He⁺ in a spherical cavity with a screening cloud: local-energy bounds

In atomic units, H = −½∇² − 2/r + 3 − 4r² acts in the 3D continuum region r < 0.5, with ψ = 0 at r = 0.5. The terms after the first two are the potential of a uniform cloud of charge −1 that fills the ball. Bound E, the lowest level with ℓ = 0, from both sides. Levels are counted within that sector.

Bounds, including intermediate ones, are rounded outwards (lower ones down, upper ones up). Gaps and shortfalls come from the printed numbers.

The terms 3 − 4r² are at least 2. Removing the wall at r = 0.5 lowers every level, to the Coulomb level n = 1, so E ≥ −2²/(2·1²) + 2 = 0. A share 0.32 of the kinetic energy holds −2/r above its level n = 1, −2/0.32. The other 0.68 sees the empty cavity, whose lowest level exceeds 19.73, so E ≥ 0.68·19.73 − 2/0.32 + 2 ≥ 9.166. The tangent 2/r ≤ (3/32)/r² + 32/3 turns the empty cavity's Bessel order 1/2 into 1/4. That function's first positive zero exceeds 2.78, so E ≥ 2.78²/0.5 − 32/3 + 2 ≥ 6.790.

Put r = ½x and write the radial function as f(x). On 0 < x < 1,
  Hf = [−2x f″ − 4f′ − (4 − 3x + x³)f]/x.
The boundary condition is f(1) = 0. If f > 0 inside, E lies between the extremes of the local energy e = Hf/f (Barta). For e to stay finite, f needs f′(0) = −f(0) (the cusp) and f″(1) = −2f′(1).

For f = a₀ + a₁x + a₂x² + a₃x³ that means a₀ + a₁ = 0, a₀ + a₁ + a₂ + a₃ = 0 and a₁ + 3a₂ + 6a₃ = 0, so f = 3 − 3x − x² + x³ = (1 − x)(3 − x²). Then e = (33 + 4x − 6x² + x⁴)/(3 − x²), which is least at x = 0 and greatest at x = 1, so 11 ≤ E ≤ 16.

Degree 4 allows:
  f = (1 − x)(8 − 4x² + x³) = 8 − 8x − 4x² + 5x³ − x⁴,
  f′ = −8 − 8x + 15x² − 4x³,
  f″ = −8 + 30x − 12x²,
  x·Hf = 104x − 128x² + 27x⁴ + x⁵ − 5x⁶ + x⁷,
  e = (104 − 24x − 24x² + 3x³ + 4x⁴ − x⁵)/(8 − 4x² + x³).
Expand both polynomials in x^j(1 − x)^(5 − j):
j | numerator | denominator | ratio
0 | 104 | 8 | 13.00
1 | 496 | 40 | 12.40
2 | 920 | 76 | 12.11
3 | 827 | 69 | 11.99
4 | 362 | 30 | 12.07
5 | 62 | 5 | 12.40
The denominators are positive, so f has no other zero and e is a weighted mean of the ratios. Rows 3 and 0, rounded outwards, prove 11.98 ≤ E ≤ 13.00.

Degree 8 does better:
  f = (1 − x)(5313 − 2321x² + 112x³ + 272x⁴ − 27x⁵ + 4x⁶ − 3x⁷) = 5313 − 5313x − 2321x² + 2433x³ + 160x⁴ − 299x⁵ + 31x⁶ − 7x⁷ + 3x⁸,
  f′ = −5313 − 4642x + 7299x² + 640x³ − 1495x⁴ + 186x⁵ − 49x⁶ + 24x⁷,
  f″ = −4642 + 14598x + 1920x² − 5980x³ + 930x⁴ − 294x⁵ + 168x⁶,
  x·Hf = 65043x − 65047x² − 28408x³ + 29912x⁴ + 1393x⁵ − 2670x⁶ − 471x⁷ + 266x⁸ − 22x⁹ + 7x¹⁰ − 3x¹¹,
  e = (65043 − 4x − 28412x² + 1500x³ + 2893x⁴ + 223x⁵ − 248x⁶ + 18x⁷ − 4x⁸ + 3x⁹)/(5313 − 2321x² + 112x³ + 272x⁴ − 27x⁵ + 4x⁶ − 3x⁷).
Expand both polynomials in x^j(1 − x)^(9 − j):
j | numerator | denominator | ratio
0 | 65043 | 5313 | 12.242236
1 | 585383 | 47817 | 12.242152
2 | 2313104 | 188947 | 12.242078
3 | 5266116 | 430157 | 12.242312
4 | 7610435 | 621641 | 12.242492
5 | 7237906 | 591216 | 12.242405
6 | 4528542 | 369913 | 12.242181
7 | 1796826 | 146774 | 12.242127
8 | 410116 | 33500 | 12.242269
9 | 41012 | 3350 | 12.242388
Rows 2 and 4, rounded outwards, prove 12.242078 ≤ E ≤ 12.242493. Subdivision sharpens that to 12.242178 ≤ E ≤ 12.242389, with e least near x = 0.13.

The next level in the sector is Δ ≈ 56.7 higher. Polynomials fitted to flatten e about a numerical solution's energy, checked exactly, give:
degree | lower | upper | gap/Δ | seconds
5 | 12.221 | 12.265 | 7.8e-4 | 0.007
7 | 12.24206 | 12.24249 | 7.6e-6 | 0.01
9 | 12.2422758 | 12.2422800 | 7.4e-8 | 0.02

At E ≈ 12.242 the eigenfunction's series begins 1 − x − 0.437x² + 0.458x³ + 0.0301x⁴ − 0.0559x⁵, and f/5313 begins 1 − x − 0.437x² + 0.458x³ + 0.0301x⁴ − 0.0563x⁵. The printed f of degree 8 has ⟨r⟩ ≈ 0.2347, against 0.2347 for the eigenfunction (both uncertified). Its bounds are 3.7e-6 Δ apart, while its mean energy agrees with E to 1e-8 Δ. The comparison bounds fall short of the best upper bound by 0.22 Δ (free atom), 0.054 Δ (shared kinetic energy) and 0.096 Δ (inverse-square tangent).

Local-energy bounds on the same level with ∂ψ/∂r = −σψ at r = 0.5:
σ | lower | upper
0 | −3.809 | −3.808
2 | 0.509 | 0.510
20 | 9.458 | 9.459
∞ (ψ = 0) | 12.242 | 12.243
The level crosses zero between σ = 0 and 2.